Lowest level of an octomino with free and attractive walls

· · · A
B C D E
F G H ·

In the union of these 8 unit squares, a particle has the energy ∫|∇ψ|² + ∮αψ², so that ∂ψ/∂n + αψ = 0 on the boundary. Here α = −1 along the top of BCD; and α = 0 (free, or Neumann) on every other wall. Bound the lowest eigenvalue λ, in the continuum. Also bound s = ∫ψ² over the wall with α = −1, for the normalized ground state.

Bounds are rounded outwards (lower ones down, upper ones up). Gaps and the bounds on s come from the printed numbers.

A constant ψ gives λ ≤ (−1×3)/8 = −3/8. Along a straight run of squares, the energy per unit probability is at least the lowest level of an interval with the same length and end coefficients.

direction | runs | length | α at the ends | level ≥
along x | A | 1 | 0, 0 | 0
along x | BCDE | 4 | 0, 0 | 0
along x | FGH | 3 | 0, 0 | 0
along y | AE | 2 | 0, 0 | 0
along y | BF, CG, DH | 2 | −1, 0 | −1.067

No square's two runs are cheaper than B's, so slicing gives λ ≥ −1.067.

From above, try a piecewise bilinear ψ with these corner values:

 ·  ·  ·  2  2
17 16 12  4  2
 7  6  5  4  3
 4  4  3  3  ·

Summed over A to H, ∫|∇ψ|² = (16 + 606 + 480 + 244 + 16 + 40 + 30 + 16)/6 = 724/3 and ∫ψ² = (232 + 5064 + 3660 + 1516 + 388 + 1012 + 744 + 514)/36 = 6565/18. The integral of ψ² is 539 where α = −1. So λ ≤ −5358/6565 ≤ −0.8161.

Hersch's method gives each shared edge its own number p, and adds p∫ψ² over that edge to the energy on one side and −p∫ψ² on the other, which changes nothing in total. Each square then separates into intervals with these Robin coefficients at their ends (α at walls), and λ is at least the lowest square's level. The table gives each interval's two coefficients and its ground state, with rounded constants and coordinates measured within the square, and adds up the exact levels, each rounded down.

square | x ends: ground state | y ends: ground state | level ≥
A | (0, 0): 1 | (−0.72, 0): cosh(0.965(1−y)) | −0.931
B | (0, 0.15): cos(0.378x) | (0.79, −1): cosh(1.03y + 1.0) | 0.142 − 1.071 = −0.929
C | (−0.15, 0.36): cos(0.382x + 0.37) | (0.78, −1): cosh(1.04y + 0.98) | 0.145 − 1.074 = −0.929
D | (−0.36, 1.03): sin(0.494(1−x) + 0.45) | (0.52, −1): cosh(1.08y + 0.52) | 0.243 − 1.175 = −0.932
E | (−1.03, 0): cosh(1.22(1−x)) | (0, 0.72): cos(0.759y) | −1.500 + 0.576 = −0.924
F | (0, 0.13): cos(0.353x) | (0, −0.79): cosh(1.02y) | 0.124 − 1.049 = −0.925
G | (−0.13, 0.27): cos(0.317x + 0.39) | (0, −0.78): cosh(1.02y) | 0.100 − 1.032 = −0.932
H | (−0.27, 0): cosh(0.544(1−x)) | (0, −0.52): cosh(0.790y) | −0.297 − 0.624 = −0.921

Hence λ ≥ −0.932, set by D and G. Subdividing tightens this. Each row below uses the optimal p on its grid for the lower bound, and Rayleigh–Ritz with piecewise biquadratic functions for the upper one. Graded parts grow as 1:3:5:… from both ends.

parts per side | numbers p | functions | lower | upper | gap/(−upper) | time
1 | 9 | 47 | −0.928 | −0.907 | 2.3% | 9 ms
2 equal | 50 | 157 | −0.9182 | −0.9104 | 0.86% | 20 ms
4 graded | 228 | 569 | −0.9139 | −0.9116 | 0.25% | 40 ms
8 graded | 968 | 2161 | −0.91249 | −0.91189 | 0.066% | 0.1 s
16 graded | 3984 | 8417 | −0.91209 | −0.91193 | 0.018% | 0.4 s

If α = −1 is changed to β, the old ground state shows that the new level is at most −0.91193 + (β + 1)s.

β | lower | upper | hence
−1.5 | −2.0701 | −2.0697 | s ≤ 2.32
−1.1 | −1.0985 | −1.0981 | s ≤ 1.87
−0.9 | −0.74794 | −0.74769 | s ≥ 1.63
−0.5 | −0.28455 | −0.28445 | s ≥ 1.25

The best biquadratic trial state has s = 1.75.